Bounds on the spread of a π₂ hole in NH₂CHCHCHCHBH₂

C₄H₈BN is the planar all-trans zigzag NH₂–CH–CH–CH–CH–BH₂, numbered 1 to 6 in that order. Its chain bonds lie in the yz plane at ±30° to +y, with the even atoms towards +z, and all its angles are 120°. It has N1–C2 = 1.36, C2–C3 = 1.37, C3–C4 = 1.44, C4–C5 = 1.38, C5–B6 = 1.52, N–H = 1.01, C–H = 1.09 and B–H = 1.19 Å. Ĥ is the Coulomb Hamiltonian of 6 π electrons (38 more are frozen) in 6 orbitals: π₁² π₂² π₃² of Hartree–Fock (RHF) in cc-pVDZ, and the 3 virtual π combinations closest to the STO-3G space. Its rounded integrals define a finite-basis problem, not the continuum one. Energies are in eV, with totals counted from E(RHF) = −235.230 Eh. The Fock levels are π₁ −14.28 (56% on N1), π₂ −11.07 (34% on C4), π₃ −7.48 (31% on C5), π₄ 4.51 (34% on B6), π₅ 8.54 (35% on B6) and π₆ 11.48 (31% on C5). Percentages are uncertified weights of orbitals on atoms and, below, of vectors in excitations i → a of the RHF determinant (only the largest are listed).

ψ is the lowest of 175 ¹A′ states (in Cs). An electron is suddenly removed from π₂. Bound the probability F(t) that the ion is left less than t above ψ, from k Lanczos steps on the normalized hole state. Their diagonal and off-diagonal elements a_k and b_k are fixed by its first 2k energy moments (ψ comes from an untimed, verified diagonalization). Bounds are rounded outwards. Widths are taken from the printed bounds; other table entries, intermediate steps and diagnostics use unrounded values.

The π₂ spin orbital has occupation 0.9802, and its hole spreads over 210 ²A″ states with mean a₁ = 11.468, against Koopmans' 11.07. The variance, b₁² = 3.026², is 18% π₂ π₃ → π₅, 15% π₁ π₃ → π₅ and 13% π₃² → π₄. By Cantelli, F(7) ≤ 3.026²/(3.026² + 4.468²) ≈ 0.315 and F(19) ≥ 7.532²/(3.026² + 7.532²) ≈ 0.861.

With a₂ = 21.946 and b₂ = 7.116, the orthonormal polynomials at t = 13 are p₁ = 1.532/3.026 = 0.5063 and p₂ = (−8.946×0.5063 − 3.026)/7.116 = −1.0617. So a line at 13 can hold at most 1/(1 + 0.5063² + 1.0617²) ≈ 0.420. It does so when the Lanczos matrix is extended to 3×3 with the diagonal element 13 − 7.116×0.5063/(−1.0617) ≈ 16.4, which gives the rounded weights 0.5554 at 9.6, 0.4195 at 13 and 0.0251 at 27.2. By the Chebyshev–Markov–Stieltjes inequalities, its weight below t, without and with that line, encloses the true one: F(13) is in [0.555, 0.975]. No gap is needed.

The chain goes on with (a, b) = (24.4, 8.1), (28.3, 12.4), …, and 32 steps take 2 ms. The table bounds F(t), and its last row the most that any cell of a fine partition of the energy axis can hold:
t | k = 1 | k = 2 | k = 4 | k = 8 | k = 16 | k = 32
7 | [0, 0.315] | [0, 0.097] | [0, 0.016] | [0, 0.005] | [0, 0.001] | [0, 0.001]
9 | [0, 0.601] | [0, 0.360] | [0, 0.163] | [0, 0.112] | [0.006, 0.008] | [0.006, 0.007]
10 | [0, 0.810] | [0, 0.722] | [0, 0.679] | [0, 0.655] | [0.006, 0.077] | [0.006, 0.007]
11 | [0, 0.977] | [0.013, 0.959] | [0.226, 0.894] | [0.332, 0.862] | [0.744, 0.758] | [0.752, 0.753]
12 | [0.029, 1] | [0.294, 0.971] | [0.553, 0.922] | [0.611, 0.896] | [0.750, 0.766] | [0.752, 0.753]
13 | [0.203, 1] | [0.555, 0.975] | [0.682, 0.945] | [0.717, 0.926] | [0.752, 0.845] | [0.754, 0.756]
15 | [0.576, 1] | [0.774, 0.983] | [0.792, 0.976] | [0.822, 0.966] | [0.901, 0.943] | [0.912, 0.913]
19 | [0.861, 1] | [0.888, 0.997] | [0.919, 0.990] | [0.937, 0.983] | [0.948, 0.977] | [0.952, 0.965]
any one line | ≤ 1 | ≤ 0.96 | ≤ 0.86 | ≤ 0.78 | ≤ 0.75 | ≤ 0.75

Diagonalization (uncertified) finds the main lines 0.75 at 10.18 (73% π₂ hole), 0.16 at 13.31 (57% π₃² → π₄), 0.035 at 15.57 (36% π₃² → π₅) and 0.010 at 19.48 (24% π₂ π₃ → π₄). By k = 32, at least 25% of the π₂ hole is provably outside its strongest line.

For each hole, the same bounds on F at a window's two ends bound the weight in it:
hole | occupation | a₁ | b₁ | k | heaviest Ritz line | window | weight in it
π₁ | 0.993 | 14.10 | 3.52 | 32 | 0.759 at 12.54 | 11 to 15 | [0.768, 0.771]
π₂ | 0.980 | 11.47 | 3.03 | 32 | 0.747 at 10.18 | 8 to 12 | [0.746, 0.747]
π₃ | 0.969 | 8.02 | 3.00 | 32 | 0.924 at 7.26 | 5 to 9 | [0.924, 0.925]